The monomer–dimer gas on a three-dimensional net with coordination 4

The infinite net has sites A, B, C and D in each cell (r₁,r₂,r₃). The bonds are A–B, A–C, A–D(0,0,−1), A–D(1,0,−1), B–C(0,−1,0), B–C(1,−1,0), B–D, C–D and their translates, where a bare letter means cell 0. Dimers cover bonds, no two sharing a site, with activity z = 2. Bound the pressure p = lim (ln Z)/N per site.

Bounds are rounded outwards (lower ones down, upper ones up). Gaps and percentages come from the printed numbers.

By Heilmann–Lieb the matching polynomial's roots are real, with squares x ≤ 4(4 − 1) = 12. So p is the mean of g(x) = ½ ln(1 + 2x), whose derivatives alternate in sign. By Godsil, ⟨xᵏ⟩ counts closed walks of length 2k on the tree of self-avoiding paths.

From any site, the paths of 1, 2, … steps number 4, 12, 36, 106, 314, and the closed walks of 2, 4, … steps 4, 4² + 4×3 = 28, 4³ + 2×4×12 + 4×3² + 36 = 232, then 2090 and 19804.
With one ring of 4 bonds per cell, the mean first departs from that on the tree of all non-reversing paths at k = 4: 2092 − 8×1/4 = 2090.

For k = 0, 1, …, the moments mₖ = ⟨xᵏ⟩ begin 1, 4, 28, 232, 2090, 19804, 194152, 1950736. The means of (12 − x)xᵏ begin 8, 20, 104, 694, 5276, 43496.

A Gauss, Radau or Lobatto rule replaces the spectrum by a few weighted nodes with the same moments up to order K, fixing none, one or both ends of x's range as nodes. The others are the roots of a polynomial that is orthogonal under the weight which vanishes at those ends. The rule integrates a Hermite interpolant of g, whose remainder has one sign, so rules with a node at 0 give lower bounds and the others upper bounds.
K = 1: Lobatto gives (2/3) g(0) + (1/3) g(12), so p ≥ 0.536.
   Gauss gives g(4), so p ≤ 1.099.
K = 2: Radau gives (3/7) g(0) + (4/7) g(7), so p ≥ 0.773.
   Radau gives (16/19) g(5/2) + (3/19) g(12) ≈ 0.7544 + 0.2541, so p ≤ 1.009.
K = 3: Lobatto gives (9/26) g(0) + (125/221) g(26/5) + (3/34) g(12) ≈ 0 + 0.688 + 0.142, so p ≥ 0.830.
   Gauss, from the roots of x² − 10x + 12, gives 0.6387 g(5 − √13) + 0.3613 g(5 + √13) ≈ 0.4254 + 0.5243, so p ≤ 0.950.
K = 4: Radau, from the roots of 18x² − 233x + 587, gives (159/587) g(0) + 0.4826 g(3.426) + 0.2465 g(9.518) ≈ 0 + 0.497 + 0.369, so p ≥ 0.866.
   Radau, from the roots of 54x² − 434x + 383, gives 0.54759 g(1.0092) + 0.39853 g(7.0278) + (159/2951) g(12) ≈ 0.3025 + 0.5404 + 0.0867, so p ≤ 0.930.
K = 5: Lobatto, from the roots of 766x² − 8336x + 16767, gives 0.23399 g(0) + 0.43710 g(2.663) + 0.29386 g(8.219) + 0.035048 g(12) ≈ 0 + 0.403 + 0.420 + 0.056, so p ≥ 0.879.
   Gauss, from the roots of 318x³ − 5064x² + 19847x − 11372, gives 0.4529 g(0.6888) + 0.37058 g(5.1452) + 0.17654 g(10.091) ≈ 0.1961 + 0.4491 + 0.2695, so p ≤ 0.915.
K = 6: Radau, from the roots of 5686x³ − 107234x² + 570880x − 747523, gives 0.19719 g(0) + 0.37885 g(1.950) + 0.29226 g(6.442) + 0.13170 g(10.47) ≈ 0 + 0.301 + 0.384 + 0.203, so p ≥ 0.888.
   Radau, from the roots of 23540x³ − 324802x² + 1066832x − 486749, gives 0.4022 g(0.5423) + 0.35097 g(4.220) + 0.22317 g(9.035) + 0.023695 g(12) ≈ 0.148 + 0.394 + 0.329 + 0.038, so p ≤ 0.909.

Gaps are relative to the last row's midpoint, p ≈ 0.899, and some odd K are skipped.
K | p ≥ | p ≤ | gap/p
6 | 0.888 | 0.909 | 2.3%
7 | 0.892 | 0.905 | 1.4%
8 | 0.8953 | 0.9023 | 0.78%
10 | 0.8975 | 0.9001 | 0.29%
12 | 0.89827 | 0.89921 | 0.10%
14 | 0.89855 | 0.89891 | 0.040%
16 | 0.89865 | 0.89880 | 0.017%
These rules and 16 exact moments took 2 s. The Mayer series begins 4 − 28 + 928/3 − 4180 ≈ −3895, with growing terms. At K = 8, knowing only x ≤ 24 gives p ≤ 0.9035, and having no ceiling p ≤ 0.9042, which multiply the gap by 1.2 and 1.3.

The covered share of the sites is ρ = ⟨zx/(1 + zx)⟩. Its derivatives in x alternate too, and the rules without the top node are Padé approximants. These are the first few.
ρ ≤ 4z/(1 + 4z) ≤ 0.8889
ρ ≥ 4z/(1 + 7z) ≥ 0.5333
ρ ≤ (4z + 12z²)/(1 + 10z + 12z²) ≤ 0.8116
ρ ≥ (72z + 428z²)/(18 + 233z + 587z²) ≥ 0.6553
ρ ≤ (1272z + 11352z² + 11372z³)/(318 + 5064z + 19847z² + 11372z³) ≤ 0.7684
K = 16 gives 0.72825 ≤ ρ ≤ 0.72923. The Bethe approximation, which ignores rings, gives p ≈ 0.89794, and that lies 0.079% of p below the lower bound. As z → ∞, the upper rule for ½⟨ln x⟩ puts the entropy of close-packed dimers at most 0.3253 per site, where the Brègman–Kahn–Lovász bound ln(4!)/8 is 0.3973.